Forces and potentials from energy bounds for ¹A₁ and ³B₂ in BH₃⁶⁺ (T shape, R = 1.25 bohr)

Two electrons move in the continuum around fixed nuclei: H(1), H(2) and H(3) are each a distance R from B, with H(1) and H(2) opposite and H(3) at right angles to them, where R = 1.25. In atomic units Ĥ = h₁ + h₂ + 1/r₁₂, with h = −∇²/2 − 5/r_B − 1/r_H(1) − 1/r_H(2) − 1/r_H(3). Energies omit the nuclear repulsion, 3·5/1.25 + 2·1/1.768 + 1/2.5 ≈ 13.531. The point group is C2v, with B at (0, 0, −0.16), H(1) at (0, 1.25, −0.16), H(2) at (0, −1.25, −0.16) and H(3) at (0, 0, 1.09). In each of the sectors ¹A₁ (totally symmetric) and ³B₂ (transforming like y), the levels are E₀ ≤ E₁ ≤ …, with each multiplet counted once. What does an enclosure of E₀ prove about the exact state?

Bounds are rounded outwards (lower ones and ρ down, upper ones up), and the factor 2λ + 2c − s is rounded up. Relative widths come from the printed numbers.

Certified lower bounds on the levels of h include −14.908 (1a₁), −5.787 (2a₁), −5.737 (1b₂), −5.204 (3a₁), −3.247 (2b₂) and −3.046 (3b₂). Their sums bound the levels of Ĥ, as the repulsion is positive. Bazley's projection, 1/r₁₂ ≥ (Q r₁₂ Q)⁻¹ with Q spanned by the pairs of 43 orbitals, restores part of it:

sector | some low configurations without repulsion | Bazley's E₀ ≥ | Bazley's E₁ ≥
¹A₁ | (1a₁)² −29.816, 1a₁ 2a₁ −20.695, 1a₁ 3a₁ −20.112 | −27.103 | −19.553
³B₂ | 1a₁ 1b₂ −20.645, 1a₁ 2b₂ −18.155, 1a₁ 3b₂ −17.954 | −19.565 | −17.471

A normalized ψ of K correlated Gaussians has λ = ⟨Ĥ⟩ and r = (Ĥ − λ)ψ. Even with half its kinetic energy, h is certified to stay above −30. So with T the electrons' kinetic energy and any s > 0, Ĥ + c ≥ (T + s)/2 for c = 60 + s/2. Given ρ ≤ E₁ and μ ≥ ⟨r|(Ĥ + c)⁻¹|r⟩, the weighted Temple inequality bounds λ − E₀ by ε = μ(ρ + c)/(ρ − λ). Where Bazley's bound on E₀ is closer, ε is the distance to that. The part χ of ψ orthogonal to the exact state lies above ρ and has ⟨χ|Ĥ − E₀|χ⟩ ≤ ε, so ‖χ‖² ≤ b = ε/(ρ − λ) and ⟨χ|T|χ⟩ ≤ τ = 2ε + (2λ + 2c − s)b. By hydrogen's inequality ⟨χ|1/r|χ⟩ ≤ ‖χ‖‖∇χ‖, its 1/r₁₂ is at most √(bτ), and its Σ1/r over both electrons twice that. For an operator A ≥ 0, √⟨A⟩ obeys the triangle inequality, so the exact mean lies between the two values (√⟨ψ|A|ψ⟩ ± √⟨χ|A|χ⟩)², once the larger is divided by 1 − b. Each step is rounded outwards, with μ covering the rounding of λ, and each ± has one more unit in its last digit for the rounding of the root before it.

¹A₁ has ρ = −19.553, s = 20 and c = 70. Some smaller bases give:

K | λ | μ | ε | b | τ | √(T in ψ) ± √τ | exact T
16 | −26.8346 | 0.00302 | 0.0210 | 0.00289 | 0.234 | 4.692 ± 0.485 | [17.6, 26.9]
32 | −26.83610 | 0.000403 | 0.00280 | 0.000385 | 0.0312 | 4.692 ± 0.178 | [20.3, 23.8]
64 | −26.836274 | 2.48×10⁻⁵ | 0.000172 | 2.37×10⁻⁵ | 0.00192 | 4.6920 ± 0.0440 | [21.60, 22.44]

At K = 128 (32 s), λ = −26.8362832 and μ = 2.45×10⁻⁶. Rounding up, ε = 0.0000170, b = 0.0000170/7.2832832 = 2.34×10⁻⁶, τ = 2·0.0000170 + 66.33·2.34×10⁻⁶ = 0.000190 and √(bτ) = 2.11×10⁻⁵.

A | mean in ψ | its root ± √(bound in χ) | exact mean | relative width
T | 22.01491 | 4.6920 ± 0.0139 | [21.88, 22.15] | 1.2%
1/r₁₂ | 2.812784 | 1.67714 ± 0.00461 | [2.797, 2.829] | 1.1%
Σ1/r_B | 9.370552 | 3.06114 ± 0.00651 | [9.330, 9.411] | 0.86%
Σ1/r_H(1) | 1.601372 | 1.26545 ± 0.00651 | [1.584, 1.618] | 2.1%
Σ1/r_H(3) | 1.608474 | 1.26826 ± 0.00651 | [1.592, 1.626] | 2.1%

³B₂ has ρ = −17.471, s = 20 and c = 70. Some smaller bases give:

K | λ | μ | ε | b | τ | √(T in ψ) ± √τ | exact T
32 | −19.5441 | 0.00131 | 0.0209 | 0.0101 | 0.860 | 3.876 ± 0.929 | [8, 24]
64 | −19.54473 | 0.000166 | 0.00421 | 0.00204 | 0.174 | 3.876 ± 0.419 | [11.9, 18.5]
128 | −19.544800 | 1.90×10⁻⁵ | 0.000482 | 0.000233 | 0.0199 | 3.876 ± 0.143 | [13.9, 16.2]

At K = 256 (110 s), λ = −19.544805 and μ = 4.44×10⁻⁶. Rounding up, ε = 0.000113, b = 0.000113/2.073805 = 5.45×10⁻⁵, τ = 2·0.000113 + 80.92·5.45×10⁻⁵ = 0.00464 and √(bτ) = 0.000503.

A | mean in ψ | its root ± √(bound in χ) | exact mean | relative width
T | 15.02330 | 3.8760 ± 0.0683 | [14.4, 15.6] | 8.0%
1/r₁₂ | 1.03939 | 1.0195 ± 0.0226 | [0.993, 1.087] | 9.0%
Σ1/r_B | 6.09692 | 2.4692 ± 0.0319 | [5.94, 6.26] | 5.2%
Σ1/r_H(1) | 1.81815 | 1.3484 ± 0.0319 | [1.73, 1.91] | 9.9%
Σ1/r_H(3) | 1.48660 | 1.2193 ± 0.0319 | [1.40, 1.57] | 11%

The total energy E is E₀ ∈ [λ − ε, λ] plus the centres' own [13.5313, 13.5314]. The virial theorem gives the force on a uniform stretch, −R dE/dR = E + ⟨T⟩:

state | E | E + ⟨T⟩ | dE/dR | the frame tends to
¹A₁ | [−13.3051, −13.3048] | [8.5749, 8.8452] | [−7.08, −6.85] | expand
³B₂ | [−6.0137, −6.0134] | [8.3863, 9.5866] | [−7.67, −6.70] | expand

The exact means are ordered as follows.
T: ³B₂ < ¹A₁
1/r₁₂: ³B₂ < ¹A₁
Σ1/r_B: ³B₂ < ¹A₁
Σ1/r_H(1): ¹A₁ < ³B₂
Σ1/r_H(3): ³B₂ < ¹A₁